Proving the ground-state spin of a square-planar d⁶ complex as the hopping varies

The cluster has seven orbitals and 10 electrons, with model parameters in eV:
- ion A: orbitals xz, yz, xy, z² and x²−y² at ε = −9.5, with x²−y² raised by 0.5; U = 3, J = 0.5
- ligand L: orbitals z² and x²−y² at ε = 0; no interaction
Each atom has Σ εᵢnᵢ + U Σ nᵢ↑nᵢ↓, plus Kanamori's (U − 5J/2)nᵢnⱼ − 2J Sᵢ·Sⱼ + J(c†ᵢ↑c†ᵢ↓cⱼ↓cⱼ↑ + h.c.) for each pair of its orbitals. The hopping −t Σσ (c†ᵢσ cⱼσ + h.c.) has t = 1 for A(z²)–L(z²); t = 1.7 for A(x²−y²)–L(x²−y²). Ligand orbitals are named after the d orbitals whose symmetry they share.

Let H(λ) be this Hamiltonian with every hopping multiplied by λ. E(S) is the finite model's lowest energy with 10 electrons and total spin S. Which spin is lowest at each point of 1 ≤ λ ≤ 2.4?

Lower bounds are rounded down, intervals where the spin is proved are rounded inwards, and those that contain a crossing outwards. Percentages come from the printed intervals.

Values on a grid prove nothing in between, but each E is a minimum of functions linear in λ, and so is concave. It therefore lies above the chord through any two lower bounds, between their points, and below the straight line ⟨H(λ)⟩ of any one trial state, whose slope is that state's hopping energy per unit λ. The lower bounds below come from verified Cholesky factorizations (the numbers of multiplets are 196 for S = 0, 210 for S = 1 and 35 for S = 2; 0.2 s in all), and the lines from the lowest state at each point, rounded upwards.

λ | E(0) ≥ | line above E(0) | E(1) ≥ | line above E(1) | E(2) ≥ | line above E(2)
1 | −30.2744 | −26.4331 − 3.8411λ | −30.9556 | −27.6988 − 3.2567λ | −31.4780 | −29.7795 − 1.6983λ
1.332 | −31.6152 | −26.0067 − 4.2105λ | −32.0868 | −27.3747 − 3.5375λ | −32.0873 | −29.4831 − 1.955λ
1.35 | −31.6912 | −25.9851 − 4.2266λ | −32.1506 | −27.3584 − 3.5496λ | −32.1226 | −29.468 − 1.9662λ
1.8 | −33.6695 | −25.4956 − 4.541λ | −33.8053 | −26.9909 − 3.7857λ | −33.0603 | −29.1295 − 2.1837λ
1.98 | −34.4953 | −25.3239 − 4.6319λ | −34.4930 | −26.8628 − 3.8535λ | −33.4591 | −29.013 − 2.2455λ
2.4 | −36.4770 | −24.9689 − 4.7949λ | −36.1385 | −26.5992 − 3.9746λ | −34.4265 | −28.7768 − 2.354λ

The lines above E(1) from λ = 1.35 and 1.8 meet at λ ≈ 1.55654, at a height of −32.8835. The nearest rival chord, under E(0), is at −32.5992 there and clears both ends too, so S = 1 on that whole interval. Between λ = 1 and 1.332, the chord under E(1) minus the line −29.7795 − 1.6983λ above E(2) goes from 0.5222 to −0.0451644, which gives S = 2 from 1 up to 1.305. Between λ = 1.8 and 1.35, the chord under E(2) minus the line −26.9909 − 3.7857λ above E(1) goes from 0.74486 to −0.021005, which gives S = 1 from 1.8 down to 1.363. Between λ = 2.4 and 1.98, the chord under E(1) minus the line −24.9689 − 4.7949λ above E(0) goes from 0.33816 to −0.030198, which gives S = 0 from 2.4 down to 2.015. The points were chosen one at a time, each near the middle of a long stretch that was still open. Using every interval's chords and the lines from its two ends, they decide this much:

point added | proved | share of the range left open
1 and 2.4 | S = 2 on (1, 1.26); S = 1 on (1.46, 1.65); S = 0 on (2.1, 2.4) | 46%
1.8 | S = 2 on (1, 1.28); S = 1 on (1.39, 1.95); S = 0 on (2.01, 2.4) | 12%
1.35 | S = 2 on (1, 1.33); S = 1 on (1.34, 1.95); S = 0 on (2.01, 2.4) | 5.0%
1.98 | S = 2 on (1, 1.3305); S = 1 on (1.3338, 1.9764); S = 0 on (1.9775, 2.4) | 0.31%
1.332 | S = 2 on (1, 1.33222); S = 1 on (1.33242, 1.97649); S = 0 on (1.97746, 2.4) | 0.084%

The quintet and the triplet cross somewhere in 1.33222 ≤ λ ≤ 1.33242. At λ = 1.332 their lines' slopes are −1.955 and −3.5375, so raising λ favours the triplet. The triplet and the singlet cross somewhere in 1.97649 ≤ λ ≤ 1.97746. At λ = 1.98 their lines' slopes are −3.8535 and −4.6319, so raising λ favours the singlet.